Five s and d bosons between the U(5), O(6) and SU(3) limits: the lowest L = 2 level

In the interacting boson model of a nucleus, five bosons occupy one s and five d states. With n_d the number of d bosons, d̃_m = (−1)^m d_(−m) and T_k = [d† × d̃] coupled to rank k,
H = −Q·Q − 2 T₃·T₃, Q = d†s + s†d̃ − 0.4 (√7/2) T₂,
in units of the quadrupole strength. Bound E, the lowest energy with angular momentum L = 2.

After allowing for any numerical error, bounds are rounded outwards (lower ones down, upper ones up), and gaps come from the printed numbers. In the pair matrices, diagonal elements are rounded down, and the others away from zero.

Q = 0.6 Q′ + 0.4 Q″ mixes generators of O(6) and SU(3), so Q·Q = 0.6 Q′·Q′ + 0.4 Q″·Q″ − 0.42 T₂·T₂. In the labels σ of O(6) and τ of O(5), Q′·Q′ = σ(σ + 4) − τ(τ + 3), while Q″·Q″ = C/2 − 3L(L + 1)/8 with the SU(3) Casimir C = λ² + μ² + λμ + 3λ + 3μ, and T₂·T₂ = [4n_d(n_d + 5) − 4τ(τ + 3) + L(L + 1)]/14. Also T₃·T₃ = τ(τ + 3)/2 − L(L + 1)/10. So at L = 2, H = f − 0.6 σ(σ + 4) − 0.2 C, with f = 0.6 n_d + 0.12 n_d² − 0.52 τ(τ + 3) + 2.28, and E is at least the sum of the parts' minima. This L allows τ = 1, 2, 4, 5 with n_d = τ, τ + 2, …, and f is least at n_d = 5, τ = 5. With σ ≤ 5 and C ≤ 10·13 (at λ = 10, μ = 0), E ≥ −12.52 − 27 − 26 ≥ −65.52. The first two parts both conserve τ, and together are tridiagonal in n_d, since σ(σ + 4) = 5·9 − P†P with P = d̃·d̃ − s². At τ = 5 the only element is (−39.52). Next, τ = 4 has no level below −34.96, τ = 2 none below −27.67 and τ = 1 none below −25.08. So E ≥ −39.52 − 26 ≥ −65.52.

H is also a sum over 10 pairs, once one-body terms are shared among 4 partners. On the pair states (s², d²) of spin 0, (sd, d²) of spin 2 and d² of spin 4, the pair Hamiltonian, rounded so that its lowest eigenvalues can only fall, is [−2.5, −4.4722; −4.4722, 3], [−4.27, 1.4967; 1.4967, −5.12] and −2.6, with lowest eigenvalues ≥ −5.0001, −6.2509 and −2.6. So E ≥ 10·(−6.2509) ≥ −62.51. Fixing ⟨L·L⟩ = 6 gives −58.00. That optimum is no state, since its unrounded moments give Var(n_d) ≈ −0.47.

Squares of one-body operators can't be negative, so they can be subtracted from H first, as can any multiple of L·L − 6, which vanishes in this sector. The best choice, rounded, is O₁†·O₁ + 0.181 (L·L − 6), with O₁ = −0.2 d†s − 0.48 s†d̃ − 0.69 (√7/2) T₂. The pair matrices become [−2.4914, −4.9015; −4.9015, 2.5394], [−5.0192, 0.6189; 0.6189, −4.6432] and −5.4903, with lowest eigenvalues ≥ −5.4853, −5.4781 and −5.4903. So E ≥ 10·(−5.4903) ≥ −54.91. Unrounded, the bound is −54.81. Reoptimized, it falls to −57.67 without the squares of rank 2, while any other one kind can be left out to these digits.

The lowest L = 2 states of the three symmetry limits, and diagonalization (25 states), give upper bounds. The relaxations' moments are uncertified.
source | bound on E | ⟨n_d⟩ | ⟨n_d²⟩ | ⟨Q·Q⟩ | ⟨T₃·T₃⟩
U(5) vibrator | ≤ −32.07 | 1.00 | 1.00 | 29.28 | 1.40
O(6) γ-soft rotor | ≤ −44.81 | 2.00 | 5.20 | 42.02 | 1.40
SU(3) rotor | ≤ −49.83 | 3.07 | 10.69 | 43.23 | 3.30
diagonalization | ≤ −52.04 | 2.97 | 10.32 | 40.58 | 5.73
with squares (30 ms) | ≥ −54.81 | 3.19 | 11.33 | 39.94 | 7.43
pairs and L·L (20 ms) | ≥ −58.00 | 3.65 | 12.88 | 35.35 | 11.32
So −54.81 ≤ E ≤ −52.04, with the lower bound from the unrounded squares, which aren't printed. Relative to the quadrupole energy 40.58, the gaps are 33% for the separate Casimirs, 33% for the tridiagonal bound, 15% for pairs with ⟨L·L⟩ fixed and 6.8% with squares.

Two lower bounds and the upper bound, for even L up to 8:
L | tridiagonal | with squares | E ≤
0 | −59.27 | −55.87 | −53.06
2 | −65.52 | −54.81 | −52.04
4 | −60.20 | −52.17 | −49.48
6 | −51.84 | −46.93 | −45.29
8 | −40.44 | −37.70 | −37.69
E(2) − E(0) lies between −1.75 and 3.83, so these bounds don't order the two.